Moment hierarchy for the spin-1/2 XY model on a six-coordinated tetragonal net, J = (1, 1, 1)

Spins 1/2 with Pauli matrices X, Y, Z sit on an infinite six-coordinated tetragonal net. Its 3D cell has four sites (A1 to A4), and A3(1,1,0) is A3 shifted by (1,1,0) cells. Each cell's twelve bonds form three symmetry classes:
class 1, J₁ = 1: A1–A3(1,1,0), A2–A4(1,−1,0) (making dimers)
class 2, J₂ = 1: A1–A2, A1–A2(0,0,−1), A1–A4, A1–A4(0,0,−1), A2–A3, A2–A3(0,0,1), A3–A4, A3–A4(0,0,−1) (making one-dimensional strands)
class 3, J₃ = 1: A1–A3(0,1,0), A2–A4(1,0,0) (making dimers)
H = Σ J (XᵢXⱼ + YᵢYⱼ) counts each bond once. Bound the ground-state energy per site, e.

Bounds and proved ranges are rounded outwards (lower ends down, upper ends up), and a tiny safety margin can shift even round values. Gaps and percentages come from the printed numbers.

Let t₁, t₂, t₃ be the means of ⟨XX + YY⟩ over each class. Then e = 0.5 t₁ + 2t₂ + 0.5 t₃. Averaged over spin rotations about z, a bond has ⟨XX⟩ = ⟨YY⟩ = t/2. Squares give a first bound. Products are symmetrized, so that anticommuting strings cancel, and a string outside H is bounded by ±1.
Call A1 site 0 and A3(1,1,0), A2, A4, A2(0,0,−1), A4(0,0,−1), A3(0,1,0) sites 1 to 6, with T₁ = X₀X₁+Y₀Y₁, T₂ = X₀X₂+X₀X₃+X₀X₄+X₀X₅+Y₀Y₂+Y₀Y₃+Y₀Y₄+Y₀Y₅ and T₃ = X₀X₆+Y₀Y₆. For V = 9.2 + T₁ + T₂ + T₃,
  0 ≤ V² = 84.64 + 18.4 T₁ + 18.4 T₂ + 18.4 T₃ + T₁² + 2T₁T₂ + 2T₁T₃ + T₂² + 2T₂T₃ + T₃².
On average T₁ = t₁, T₂ = 4t₂, T₃ = t₃, T₁² ≤ 4, T₁T₂ ≤ 8, T₁T₃ ≤ 2, T₂² ≤ 40, T₂T₃ ≤ 8 and T₃² ≤ 4, so 18.4 t₁ + 73.6 t₂ + 18.4 t₃ ≥ −168.64.
Multiplying by 0.02717 gives e ≥ −4.58195 + R, with the remainder R = 0.00008 t₁ + 0.00029 t₂ + 0.00008 t₃ (rounded away from zero). Since t₁ ≥ −2, t₂ ≥ −2 and t₃ ≥ −2, R ≥ −0.0009. So e ≥ −4.5829.

Any state bounds e from above. These repeat a unit along the given cell vectors, perhaps with commuting or disjoint gates on top, so that interval arithmetic can evaluate them on the infinite lattice.
optimized unit | repeated by | e ≤
16 unentangled spins | (2,0,0) (0,2,0) (0,0,1) | −2.5615
16 spins with 48 commuting gates exp(−iθSᶻSᶻ), one a bond, in local axes | (2,0,0) (0,2,0) (0,0,1) | −2.7024
one 16-site cluster | (2,0,0) (0,2,0) (0,0,1) | −2.6290
one 16-site cluster joined by four 4-site gates | (2,0,0) (0,2,0) (0,0,1) | −2.6917

The matrix ⟨P†Q⟩ over any list of operators is positive semidefinite in every state. A ground state averaged over symmetries keeps its energy, so entries can be equated under translations and 8 point operations, and many vanish or coincide by spin symmetries and time reversal. Optimizing over the remaining entries, or moments, is a semidefinite program, whose dual certificate is verified in interval arithmetic. The list is centred on A1, with 1 included, and reach is the sum of an operator's sites' distances from the centre, in bonds. For example, with A1, A3(1,1,0), A2, A3(0,1,0) as sites 0 to 3, the matrix's real part includes
P \ Q | X₀ | X₁ | X₂ | iZ₀Y₂ | iZ₀Y₃
X₀ | 1 | (1/2)t₁ | (1/2)t₂ | (1/2)t₂ | (1/2)t₃
X₁ | (1/2)t₁ | 1 | ⟨X₁X₂⟩ | 0 | 0
X₂ | (1/2)t₂ | ⟨X₁X₂⟩ | 1 | −⟨Z₀Z₂⟩ | 0
iZ₀Y₂ | (1/2)t₂ | 0 | −⟨Z₀Z₂⟩ | 1 | ⟨Y₂Y₃⟩
iZ₀Y₃ | (1/2)t₃ | 0 | 0 | ⟨Y₂Y₃⟩ | 1

rung | operators added (how many) | moments | e ≥ | relative gap to −2.7024 | uncertified t₁, t₂, t₃ | seconds
1 | X, Y, Z to reach 1 (21); H's own bond strings to reach 1 (12) | 22 | −4.2427 | 57% | −1.41, −1.41, −1.41 | <0.1
2 | X, Y, Z to reach 4 (579); H's own bond strings to reach 4 (92) | 1297 | −3.6902 | 37% | −1.32, −1.36, −0.60 | 3
3 | other Pauli strings on bonds to reach 1 (42) | 1388 | −2.8729 | 6.3% | −1.07, −1.07, −0.38 | 4
4 | other Pauli strings on bonds to reach 4 (322) | 3047 | −2.8614 | 5.9% | −1.07, −1.07, −0.38 | 16

Starting from rung 3's −2.8729, each group of operators is either dropped or extended by one shell, and the extensions' gains were used to choose rung 4:
operators | e ≥ if dropped | next reach (how many) | moments | e ≥ if extended
X, Y, Z | −3.5001 | not run | – | –
H's own bond strings | −2.8729 | 5 (268) | 2683 | −2.8729
other Pauli strings on bonds | −3.6902 | 3 (252) | 2651 | −2.8616
Dropping other Pauli strings on bonds costs most, 0.8173 or 479% of that rung's gap. Of the extensions that were run, that of other Pauli strings on bonds gains most, 0.0113 or 6.6% of that rung's gap.

Rung 4 raises the −4.5829 worked out above to −2.8614, with a separate certificate that isn't printed. So −2.8614 ≤ e ≤ −2.7024, which is 0.1409 to 0.2999 below the unentangled state's −2.5615. Diagonalizing 16 sites with periods (1,0,1) (1,0,−1) (0,2,0) gives an uncertified −2.7764. Minimizing and maximizing a mean under rung 3 and e ≤ −2.7024 bounds it too.
symmetry-averaged mean | rung 4, uncertified | best trial state | proved range
t₁ | −1.066 | −1.063 | −1.405 to −0.302
t₂ | −1.068 | −1.033 | −1.153 to −0.847
t₃ | −0.384 | −0.211 | −0.921 to 0.125
XX on A1–A3 (2 steps) | 0.534 | not run | 0.284 to 0.705
XX on A1–A2(0,1,0) (2 steps) | 0.012 | not run | −0.100 to 0.214
XX on A1–A3(1,0,0) (3 steps) | 0.137 | not run | −0.220 to 0.427
XX on A1–A1(0,1,0) (3 steps) | −0.148 | not run | not run
XX on A1–A3(0,−1,0) (4 steps) | −0.143 | not run | not run

At other values of J₃, rung 3 and a state with commuting gates, its repeating unit and angles chosen afresh for each row, give these bounds, beside the rung's uncertified means:
J₃ | e ≥ | e ≤ | relative gap | t₁ | t₂ | t₃ | XX on A1–A3
0.25 | −2.7807 | −2.6520 | 4.9% | −1.09 | −1.11 | −0.11 | 0.53
0.5 | −2.8003 | −2.6566 | 5.4% | −1.09 | −1.10 | −0.20 | 0.53
0.75 | −2.8310 | −2.6795 | 5.7% | −1.08 | −1.09 | −0.29 | 0.54
1.25 | −2.9270 | −2.7324 | 7.1% | −1.06 | −1.05 | −0.48 | 0.53
1.5 | −2.9938 | −2.7699 | 8.1% | −1.03 | −1.02 | −0.59 | 0.53
2 | −3.1674 | −2.8693 | 10% | −0.94 | −0.94 | −0.81 | 0.51